Lower bounds from smaller clusters, for α p̄ e⁻ e⁻

Four point charges move in continuous three-dimensional space, with H = Σ pᵢ²/2mᵢ + Σᵢ<ⱼ qᵢqⱼ/rᵢⱼ and ħ = 1. Particles 1 to 4 are α, p̄, e⁻, e⁻, with charges +2, −1, −1, −1 and masses 7294.3, 1836.15, 1, 1 in electron masses, so that energies are in hartree. Only Coulomb forces act, and nothing decays. E is the bottom of the spectrum, at zero total momentum, with identical particles symmetric in space. Labels such as 12 name groups of particles. Bound E by splitting H.

Bounds are rounded outwards (lower ones down, upper ones up). Gaps, and percentages of them, come from the printed numbers.

If H is split into pieces, E is at least the sum of their ground energies. An attraction −g/r with kinetic energy νk²/2, where the momentum k is conjugate to the separation, has the ground energy −g²/(2ν). An isolated pair has ν = 1/mᵢ + 1/mⱼ:
attracting pairs | g | ν | energy alone
12 | 2 | 1/7294.3 + 1/1836.15 | −2934
13, 14 | 2 | 1/7294.3 + 1 | −2.000

Drop the repulsions (23, 24, 34) and divide each particle's kinetic energy equally among its attractions. Rounded down, the pairs get ν₁₂ = 5.903×10⁻⁴; ν₁₃ = ν₁₄ = 1.000, so E ≥ −½[4/(5.903×10⁻⁴) + 2 × 4/1.000] ≥ −3392.2. Better, particle 1 gives all to 12. Then ν₁₂ = 6.817×10⁻⁴; ν₁₃ = ν₁₄ = 1, and E ≥ −½[4/(6.817×10⁻⁴) + 2 × 4/1] ≥ −2937.9. Letting each k mix in the other particles' momenta was found to gain under 2%.

A triple can also keep part of a repulsion. Each takes a positive part of the kinetic form, which fixes its three ν (rounded here, with their shares of the isolated values; the rest of each is spent in triples that lack that pair). Its energy is at least inf (hφ)/φ for its Hamiltonian h and any φ > 0 (Barta). Here log φ is a polynomial of 255 terms in compactified distances, and Bernstein expansions verify the infimum. With optimized shares:
123 (and likewise 124): potential −1/r₁₂ − 1.998/r₁₃ + 1/r₂₃, with ν₁₂ = 0.0003409 (50%), ν₁₃ = 0.5530746 (55%), ν₂₃ = 0.5532632 (55%). Its pair 12 alone would have −1467, and the triple is above −1471.35.
134: potential −0.002/r₁₃ − 0.002/r₁₄ + 1/r₃₄, with ν₁₃ = 0.3581 (36%), ν₁₄ = 0.3581 (36%), ν₃₄ = 0.7161 (36%). No φ was verified here, but without repulsion a splitting into pairs, with the unrounded ν, puts it above −0.0000224.
So E ≥ −2 × 1471.35 − 0.0000224 ≥ −2942.8.

From above, 200 correlated Gaussians give E ≤ −2934.3, in ball arithmetic. Relative to that energy:
pieces | E ≥ | gap | seconds
pairs, equal shares | −3392.2 | 16% | –
pairs, tuned shares | −2937.9 | 0.12% | –
triples | −2942.8 | 0.29% | 130
Thus −2937.9 ≤ E ≤ −2934.3, from the row for pairs with tuned shares. As certified, the triples don't improve on the pairs.

The rest is uncertified. The triples' own trial energies add up to −2933.8, so all of their gap could come from bounding them, and not from the splitting. In the Gaussian state the repulsion is 1.38 (23, 24) and 0.319 (34), or 47% of the pairs' gap of 3.6.

The relaxations' optimal ⟨1/r⟩, beside the Gaussian state's:
pairs | coupling | triples' optimum | Gaussians
12 | −2 | 2900 | 2930
13, 14 | −2 | not resolved | 0.689
23, 24 | +1 | not resolved | 0.689
34 | +1 | not resolved | 0.319